Using the spin of an open shell in a 2-RDM bound: 5 electrons in 7 orbitals of CH₃CH₂···H···BeH with H1 1.09 Å from C2 and 2.57 Å from Be

The reacting complex CH₃CH₂···H···BeH, with H1 1.09 Å from C2 and 2.57 Å from Be, in a straight line. Its heavy atoms lie in the xy plane. Bond lengths in Å: Be–H10 1.28. We keep 5 electrons in 7 atom-centred combinations of ROHF/6-31G orbitals of the doublet, and freeze the other 18. They are 1 = s(H1), 2 = sp(C2→H1), 3 = sp(Be→H10), 4 = s(H10), 5 = sp(Be), 6 = pz(Be), 7 = p(Be).

H = Σ h_pq E_pq + ½ Σ (pq|rs)(E_pq E_rs − δ_qr E_ps), where E_pq = a_p†a_q + b_p†b_q, and a and b annihilate up and down electrons. Our bounds are for this finite model, defined by these rounded integrals, with h_pq = h_qp, (pq|rs) = (qp|rs) = (rs|pq) and all others zero. Repulsion integrals under 2 were replaced by their mean field. All energies are in millihartree.
h11 = −1409, h22 = −1343, h33 = −1146, h44 = −1313, h55 = −1284, h66 = −1168, h77 = −1168, h12 = −448, h13 = 36, h14 = −32, h15 = −87, h23 = −11, h24 = 20, h25 = 28, h27 = 1, h34 = −344, h35 = −53, h45 = 45
(11|11) = 858, (11|22) = 497, (11|33) = 175, (11|44) = 144, (11|55) = 282, (11|66) = 199, (11|77) = 199, (22|22) = 784, (22|33) = 132, (22|44) = 113, (22|55) = 192, (22|66) = 148, (22|77) = 148, (33|33) = 434, (33|44) = 409, (33|55) = 313, (33|66) = 359, (33|77) = 359, (44|44) = 875, (44|55) = 244, (44|66) = 298, (44|77) = 298, (55|55) = 448, (55|66) = 343, (55|77) = 343, (66|66) = 365, (66|77) = 326, (77|77) = 365
(12|12) = 14, (15|15) = 5, (34|34) = 12, (35|35) = 9, (36|36) = 59, (37|37) = 59, (45|45) = 10, (46|46) = 3, (47|47) = 3, (56|56) = 46, (57|57) = 46, (67|67) = 20
(11|12) = 22, (11|13) = −5, (11|14) = −14, (11|15) = −11, (11|23) = 3, (11|24) = −3, (11|25) = −7, (11|34) = −6, (11|35) = −17, (11|45) = 24, (22|13) = −3, (22|14) = −8, (22|15) = −8, (22|23) = 3, (22|24) = −3, (22|25) = −4, (22|34) = −3, (22|35) = −8, (22|45) = 13, (33|13) = 8, (33|15) = −8, (33|25) = 4, (33|34) = 16, (33|45) = −13, (44|13) = 11, (44|14) = −3, (44|15) = −6, (44|23) = −2, (44|24) = 4, (44|25) = 3, (44|34) = −14, (44|35) = −8, (44|45) = −55, (55|13) = −2, (55|15) = −3, (55|25) = 4, (55|34) = −5, (55|35) = −16, (55|45) = 30, (66|13) = 3, (66|15) = −7, (66|25) = 4, (66|34) = 4, (66|35) = 5, (66|45) = 4, (77|13) = 3, (77|15) = −7, (77|25) = 4, (77|34) = 4, (77|35) = 5, (77|45) = 4
(12|15) = −2, (13|45) = −2, (16|56) = −2, (17|57) = −2, (34|45) = −2, (35|45) = −3, (36|46) = 3, (36|56) = 30, (37|47) = 3, (37|57) = 30

How cheaply can we narrow the window on the energy E of the lowest doublet, and how much comes from its spin alone? The variational 2-RDM (two-electron reduced density matrix) lower bound, or bootstrap, is a semidefinite program. Its unknowns are the one- and two-body moments (expectation values), and it minimizes ⟨H⟩ under conditions that the true state meets. The moments that it finds, the minimizer, need not be those of any state. They can be taken real, and averaged over spin rotations and the changes of orbitals' signs that leave H unchanged. For an open shell, averaging over rotations makes the program smaller but the bound weaker. We start with the sum rules ⟨N⟩ = 5, ⟨E_pq N⟩ = 5⟨E_pq⟩ and ⟨S²⟩ = ¾, and with ⟨O†O⟩ ≥ 0 for every O that removes two electrons (the P condition), adds two (Q) or moves one (G). Our plan from the start is to take the state with Sz = S in place of the average over rotations. In the first step we compare that with some cheap conditions, and then we set a target for the gap. At each later step we try further conditions, going on to larger ones, up to a limit, if none gains much. We shortlist them by their results, and from that list keep the cheapest that meets the target, or else the cheapest that gains at least two thirds as much as the best.

For orbital 1, say, α1 = a1†a1, β1 = b1†b1, α1′ = 1 − α1, S1 is its spin, and s1 and d1 project on single and double occupation. A configuration lists the number of electrons in each orbital. The upper bound comes from a trial state, here the lowest doublet eigenvector, at −5358.133. Its main configurations, with their weights rounded down, are 1111100 31.7%, 0211100 14.4%, 1102100 13.7%, 1120100 9.0%, 2011100 8.2%, 0202100 6.2%. Numbers are computed in floating point unless they are called proved. Proved bounds are rounded outwards. Unproved energies and gains can be off by 1 in their last digit, as we round them so that they add up. Working uses the printed numbers, an expectation value given without working uses the unrounded moments, and a 0 may be a small number rounded.

Step 1. P, Q and G give −5360.994, which leaves a gap of 2.861. We show a few of the moments, rounded, in units of 10⁻⁴. We mostly pick ones that differ a lot from the trial state's, or that a test below depends on.
moment | meaning | trial state | minimizer
d6 | pz(Be) doubly occupied | 67 | 85
S1·S6 | spin correlation of s(H1) and pz(Be) | 0 | 2
S2·S5 | spin correlation of sp(C2→H1) and sp(Be) | 131 | 209
S3·S5 | spin correlation of sp(Be→H10) and sp(Be) | −317 | −414
S3·S6 | spin correlation of sp(Be→H10) and pz(Be) | 0 | 6
S3·S7 | spin correlation of sp(Be→H10) and p(Be) | 0 | 6
E53 | an electron from sp(Be→H10) to sp(Be) | 1595 | 1698
Against the trial state, the minimizer changes the terms of H that move no electrons by −0.85. Among the others, it saves most on moving an electron from sp(Be→H10) to sp(Be) (−2.22), then an electron from s(H1) to sp(Be) (−1.00), then a pair from sp(Be→H10) to p(Be) (−0.67).

In this step we search separately for inequalities that involve the total spin, and reserve up to two numbered tests for them, even if other kinds of test promise more. To find the other numbered tests, we scan thousands of simple inequalities and equations at the minimizer, and pick a few that it breaks, favouring short ones with a large estimated gain.

(1) Let T = S6 + S7, the spin of pz(Be) and p(Be), and R = S − T. They must couple to spin ½, so T·S = ½(S² + T² − R²) is 0 if T² = 0, and otherwise has these ranges: T² = ¾, −¼ to ¾; T² = 2, −½ to 1. So T² − T·S ≥ 0.
⟨T·R⟩ = ⟨S1·S6 + S2·S6 + S3·S6 + S4·S6 + S5·S6 + S1·S7 + S2·S7 + S3·S7 + S4·S7 + S5·S7⟩ = 2 + 1 + 6 + (−1) + 1 + 2 + 0 + 6 + (−1) + 1 = 17
With T·S = T² + T·R, ⟨T² − T·S⟩ = ⟨−T·R⟩ = −17, which is impossible. The trial state gives 0.

(2) While pz(Be) holds one electron, the other orbitals have spin 0 or 1, to make ½ in all. Then S6·S = ½(S² + S6² − (S − S6)²) is ¾ or −¼. So S6·S ≤ ¾ s6.
⟨S6·S⟩ = ⟨¾ s6 + S1·S6 + S2·S6 + S3·S6 + S4·S6 + S5·S6 + S6·S7⟩ = ¾(6) + 2 + 1 + 6 + (−1) + 1 + 1 = 14.5
⟨¾ s6 − S6·S⟩ = ¾(6) − 14.5 = −10, which is impossible. The trial state gives 0.

(3) The spin of sp(Be→H10) can couple to pz(Be) only while that holds one electron, and S3·S6 is −¾ in a singlet and ¼ in a triplet. So S3·S6 ≤ ¼ s6.
⟨¼ s6 − S3·S6⟩ = ¼(6) − 6 = −4.5, which is impossible. The trial state gives 0.

Erdahl's T1 condition is ⟨O†O + OO†⟩ ≥ 0 for any sum O of products of three annihilators. The three-body terms cancel. T2 is like T1, but for products of a creator followed by two annihilators. Three sets in braces give the orbitals for each of O's three factors. Doublet or quartet limits O to that spin. We can ask that a few orbitals have a positive reduced density matrix, with only the electron numbers and spins that the other orbitals can complete. Its higher moments are new unknowns, shared with any other condition on those orbitals. Three-positivity is ⟨O†O⟩ ≥ 0 for every O with terms of degree one and three, with the three-body moments as new unknowns.
A condition's cost is its number of Lagrange multipliers: one for an equation or inequality, and r(r + 1)/2 for each spin block with r rows, which makes 3724 for P, Q and G. Its least eigenvalue is that of its matrix at the current minimizer, in the moments' units, with a row for each distinct product of operators. Its gain is the rise in the bound when we add it and solve again. A density matrix has a row for each allowed state. Higher moments are chosen to make the least eigenvalue as large as possible, even where kept conditions share them.
Instead of averaging over rotations, we can take the member |ψ⟩ of the multiplet with Sz = S. Its up and down moments are then separate unknowns, the sum rules say that N↑ − 3, N↓ − 2 and S₊ = Σ a_p†b_p annihilate it, and each block has one change in Sz instead of one spin.
To search for good orbitals for a type of condition, we estimate the gains of many choices, solve with up to three of the most promising, and list the best. Other candidates may just take the orbitals of a numbered test. In all we solve with 14 conditions, and list 9.
condition | cost | least eigenvalue | gain
(2) alone | 1 | – | 0.004
(2) for every choice of orbitals | 7 | – | 0.074
(1) for every choice of orbitals | 21 | – | 0.134
(3) for every choice of orbitals | 42 | – | 0.090
density matrices of {1,2,5}, {3,4,5} and {3,6,7} | 312 | −3.6 | 1.266
doublet T1 on {1,4}{1,2,5}{2,3,5} | 325 | −39 | 0.363
quartet T2 on {3,4,5,6}†{1,3,6}{3,4,5,6} | 666 | −22 | 0.360
three-positivity on {3,4,5} | 1094 | −58 | 1.096
P, Q and G for Sz = S | 10675 | – | 2.449
Taking Sz = S gains most in this table, but we put a low cap on the others' cost. Adding all of T1 instead would gain 1.193 at a cost of 6958. As planned, we take Sz = S from now on, and the gap falls to 0.412. We set a target of 0.03.

Step 2. The unit is now 10⁻⁵.
moment | meaning | trial state | minimizer
α1 − β1 | spin density of s(H1) | −808 | −1036
α2 − β2 | spin density of sp(C2→H1) | 2951 | 3239
S1·S5 | spin correlation of s(H1) and sp(Be) | −1468 | −1744
S3·S4 | spin correlation of sp(Be→H10) and s(H10) | −41582 | −41611
E51 | an electron from s(H1) to sp(Be) | 15298 | 15489

(4) In a doublet, the spins of s(H10) and sp(Be) are correlated equally along every axis, since S4·S5 − 3 S4z S5z has spin 2, which can't couple ½ to ½.
⟨S4·S5 − 3 S4z S5z⟩ = ⟨−½ α4α5 + ½ β4α5 + ½ α4β5 − a4†b5†b4a5 − ½ β4β5⟩ = −½(54241) + ½(49058) + ½(1373) − (−2060) − ½(450) = −70, which is impossible.

(5) X = α3 + α4 + β6 + β7 − 1 takes integer values, so X(X − 1) ≥ 0.
⟨½X(X − 1)⟩ = ⟨1 − α3 − α4 − β6 − β7 + α3α4 + α3β6 + α3β7 + α4β6 + α4β7 + β6β7⟩ = 100000 − 44002 − 57877 − 694 − 694 + 2104 + 114 + 115 + 453 + 453 + 4 = −24, which is impossible. The trial state gives 17.6. Mixing in 24/41.6 ≈ 58% of the trial state would repair it, so alone it can close at most that much of the gap.

T2′ extends T2 by letting each of its two squares add its own single annihilators, on any of the same orbitals, to O. Braces limit O to some orbitals. Spin-resolved P, Q and G count only the part of O|ψ⟩ whose spin equals its Sz = M ≥ 0. With O′ = [S₊, O] and O″ = [S₊, O′], its squared norm is ⟨O†O⟩ − ⟨O′†O′⟩/(2M + 2) + ⟨O″†O″⟩/(2(2M + 2)(2M + 3)). The quadrupole sum rules say that all two-body operators of spin 2 have zero expectation in a doublet.
We solve with 14 conditions, and list 10.
condition | cost | least eigenvalue | gain
(5) alone | 1 | – | 0.004
T2 on {7}†{7}{1,3,4,5} | 176 | −45 | 0.002
density matrix of {1,2,5} | 218 | – | 0.055
quadrupole sum rules | 231 | – | 0.090
T1 on {1,2,3,5} | 620 | −77 | 0.086
T1 on {1}{1,2,3,5}{2,3,4,5} | 692 | −73 | 0.094
T2′ on {1,3,4,5}†{3,4}{3,4} | 832 | −43 | 0.010
spin-resolved P | 1456 | −11 | 0.010
spin-resolved Q | 1456 | −33 | 0.024
spin-resolved G | 6076 | −31 | 0.083
We keep the quadrupole sum rules, and the gap falls to 0.322.

Step 3. The unit is now 10⁻⁴.
moment | meaning | trial state | minimizer
α2 − β2 | spin density of sp(C2→H1) | 295 | 310
α5 − β5 | spin density of sp(Be) | 9367 | 9352
S1·S5 | spin correlation of s(H1) and sp(Be) | −147 | −166
S2·S5 | spin correlation of sp(C2→H1) and sp(Be) | 131 | 147
E51 | an electron from s(H1) to sp(Be) | 1530 | 1546

(6) This tests the amplitude for moving two electrons from s(H1) and sp(C2→H1) to sp(Be→H10) and s(H10) with the T1 operators u = a1a2a5 and v = a3a4a5, writing (u,v) for ⟨u†v + vu†⟩.
(u,u) = ⟨α1α2α5 + α1′α2′α5′⟩ = ⟨1 − α1 − α2 − α5 + α1α2 + α1α5 + α2α5⟩ = 10000 − 4418 − 5717 − 9533 + 147 + 4106 + 5415 = 0
(v,v) = ⟨α3α4α5 + α3′α4′α5′⟩ = ⟨1 − α3 − α4 − α5 + α3α4 + α3α5 + α4α5⟩ = 10000 − 4404 − 5785 − 9533 + 213 + 4104 + 5417 = 12
(u,v) = ⟨a3†a4†a2a1⟩ = 5
For O = 3u − v, (O,O) = 9(0) + 12 − 6(5) = −18, which is impossible. The trial state gives 2.7.

We solve with 13 conditions, and list 10.
condition | cost | least eigenvalue | gain
(6) with any coefficients | 3 | −1.7 | 0.008
T1 on {5}{1,3}{2,4} | 176 | −2.1 | 0.012
density matrix of {1,2,5} | 218 | – | 0.055
T1 on {2}{1,3,5}{1,2,3,5} | 252 | −4.7 | 0.061
T1 on {1,2,3,5} | 620 | −5.1 | 0.082
T2 on {3,4}†{1,5}{2,4} | 672 | −2.5 | 0.015
T2′ on {1,2,5}†{1}{1,2,5} | 798 | −5.3 | 0.008
spin-resolved P | 1456 | −1.5 | 0.032
spin-resolved Q | 1456 | −2.2 | 0.016
spin-resolved G | 6076 | −2.5 | 0.068
The last addition has raised the gain of spin-resolved P from 0.010 to 0.032. We keep the density matrix of {1,2,5}, and the gap falls to 0.267.

Step 4. The unit is now 10⁻⁵.
moment | meaning | trial state | minimizer
α1 − β1 | spin density of s(H1) | −808 | −961
α2 − β2 | spin density of sp(C2→H1) | 2951 | 3144
S1·S5 | spin correlation of s(H1) and sp(Be) | −1468 | −1683
S2·S4 | spin correlation of sp(C2→H1) and s(H10) | 54 | −22
E51 | an electron from s(H1) to sp(Be) | 15298 | 15447
Against the trial state, the minimizer changes the terms of H that move no electrons by −0.219. Among the others, it saves most on moving an electron from s(H1) to sp(Be) (−0.358).

(7) This tests the amplitude for moving two electrons from s(H1) and sp(Be→H10) to s(H10) and sp(Be) with the T1 operators u = a1a2a5, v = a1a2a3 and w = a2a4a5.
(u,u) = ⟨α1α2α5 + α1′α2′α5′⟩ = ⟨1 − α1 − α2 − α5 + α1α2 + α1α5 + α2α5⟩ = 8
(v,v) = ⟨α1α2α3 + α1′α2′α3′⟩ = ⟨1 − α1 − α2 − α3 + α1α2 + α1α3 + α2α3⟩ = 704
(w,w) = ⟨α2α4α5 + α2′α4′α5′⟩ = ⟨1 − α2 − α4 − α5 + α2α4 + α2α5 + α4α5⟩ = 30833
(u,v) = ⟨−a5†a3 + a5†a3α1 + a5†a3α2⟩ = −98
(u,w) = ⟨a4†a1 − a4†a1α2 − a4†a1α5⟩ = −753
(v,w) = ⟨−a4†a5†a3a1⟩ = 4580
For O = 15u − 5v + w, (O,O) = 225(8) + 25(704) + 30833 − 150(−98) + 30(−753) − 10(4580) = −3457, which is impossible. The trial state gives 403.

We solve with 20 conditions, and list 12. From a long list like this one we also drop some at random, but never the best of all.
condition | cost | least eigenvalue | gain
(7) with any coefficients | 6 | −15 | 0.016
density matrix of {3,4,5} | 218 | – | 0.040
T1 on {1,2,3,5} | 620 | −23 | 0.045
T1 on {1,5}{2,5}{2,3,4} | 758 | −26 | 0.049
T1 on {1,2}{2,5}{2,3,4,5} | 812 | −26 | 0.053
density matrices of {3,4,5}, {3,4,6}, {3,4,7} and {3,6,7} | 872 | – | 0.044
spin-resolved Q | 1456 | −14 | 0.013
spin-resolved P | 1456 | −11 | 0.025
T2 on {3,4}†{1,2}{1,3,4,5} | 2190 | −22 | 0.025
spin-resolved G | 6076 | −19 | 0.058
T1 on {1,3,4,5,6,7} | 8610 | −48 | 0.094
T2′ on {1,2,3,4}†{1,2,4}{1,2,3,4} | 9156 | −28 | 0.008
We keep T1 on {1,3,4,5,6,7}, and the gap falls to 0.173.

Step 5.
moment | meaning | trial state | minimizer
α1 − β1 | spin density of s(H1) | −808 | −894
α2 − β2 | spin density of sp(C2→H1) | 2951 | 3067
S1·S5 | spin correlation of s(H1) and sp(Be) | −1468 | −1629
S2·S4 | spin correlation of sp(C2→H1) and s(H10) | 54 | −26
E51 | an electron from s(H1) to sp(Be) | 15298 | 15426

(8) This tests the amplitude for moving two electrons from sp(Be→H10) and s(H10) to sp(C2→H1) and sp(Be) with the T1 operators u = a1a2a5, v = a3a4a5 and w = a1a3a4.
(u,u) = ⟨α1α2α5 + α1′α2′α5′⟩ = ⟨1 − α1 − α2 − α5 + α1α2 + α1α5 + α2α5⟩ = 11
(v,v) = ⟨α3α4α5 + α3′α4′α5′⟩ = ⟨1 − α3 − α4 − α5 + α3α4 + α3α5 + α4α5⟩ = 112
(w,w) = ⟨α1α3α4 + α1′α3′α4′⟩ = ⟨1 − α1 − α3 − α4 + α1α3 + α1α4 + α3α4⟩ = 1206
(u,v) = ⟨a3†a4†a2a1⟩ = 45
(u,w) = ⟨a2†a5†a4a3⟩ = 146
(v,w) = ⟨−a5†a1 + a5†a1α3 + a5†a1α4⟩ = 324
For O = 16u − 3v − w, (O,O) = 256(11) + 9(112) + 1206 − 96(45) − 32(146) + 6(324) = −2018, which is impossible. The trial state gives 229.

We solve with 10 conditions, and list 8.
condition | cost | least eigenvalue | gain
(8) alone | 1 | – | 0.004
density matrix of {3,4,5} | 218 | – | 0.020
T1 on {1,3}{2,4}{3,5} | 462 | −7.6 | 0.004
spin-resolved P | 1456 | −7.4 | 0.019
spin-resolved Q | 1456 | −12 | 0.001
T2 on {1,2,3,4,5}†{1,2,4}{1,2,4} | 3900 | −39 | 0.008
spin-resolved G | 6076 | −18 | 0.041
T1 on {1,2,3,4,5,7} | 8610 | −47 | 0.078
We keep T1 on {1,2,3,4,5,7}, and the gap falls to 0.095.

Step 6.
moment | meaning | trial state | minimizer
α1 − β1 | spin density of s(H1) | −808 | −908
α2 − β2 | spin density of sp(C2→H1) | 2951 | 3069
S1·S5 | spin correlation of s(H1) and sp(Be) | −1468 | −1576
S2·S5 | spin correlation of sp(C2→H1) and sp(Be) | 1314 | 1409
E51 | an electron from s(H1) to sp(Be) | 15298 | 15370

We solve with 11 conditions, and list 9.
condition | cost | least eigenvalue | gain
density matrices of {3,4,5}, {3,5,7}, {4,5,7} and {5,6,7} | 872 | – | 0.014
spin-resolved P | 1456 | −3.6 | 0.013
spin-resolved Q | 1456 | −9.4 | 0.002
T1 on {1,2,3,5,6} | 2660 | −1.2 | 0.001
spin-resolved G | 6076 | −13 | 0.024
T2 on {1,3,4,5}†{1,3,4}{1,3,4,5} | 7740 | −8.9 | 0.026
T1 on {1,2,3,4,5,6} | 8610 | −2.3 | 0.002
all of T1 | 23016 | −13 | 0.018
T2 on {1,2,3,4,5}†{1,3,5}{1,2,3,4} | 23240 | −16 | 0.062
We keep T2 on {1,2,3,4,5}†{1,3,5}{1,2,3,4}, and the gap falls to 0.033.

We stop here, at our limit of six steps.

The bound falls short of the target. All three spin-resolved conditions and the quadrupole sum rules, in place of our additions, would leave 0.229. Leaving out each addition in turn would lose 0.004, 0.000, 0.005, 0.013 and 0.062. For comparison, P, Q and G for Sz = S would leave 0.109 with all of T1 at a cost of 23016, or 0.001 with all of T2′ at a cost of 276276.

For the conditions that we kept, the Lagrange multipliers write H as a constant plus terms with nonnegative expectation values (a sum-of-squares certificate, too long to print). Rounding them and the trial state, checking in exact arithmetic and rounding the result outwards proves −5358.166 ≤ E ≤ −5358.132.
Evaluating the certificate in the trial state shows where the remaining gap is, rounded so as to add up: 0.003 in P, 0.003 in Q, 0.007 in G, 0.001 in the density matrix of {1,2,5}, 0.003 in T1 on {1,3,4,5,6,7}, 0.004 in T1 on {1,2,3,4,5,7} and 0.012 in T2 on {1,2,3,4,5}†{1,3,5}{1,2,3,4}. The other condition has under 0.001.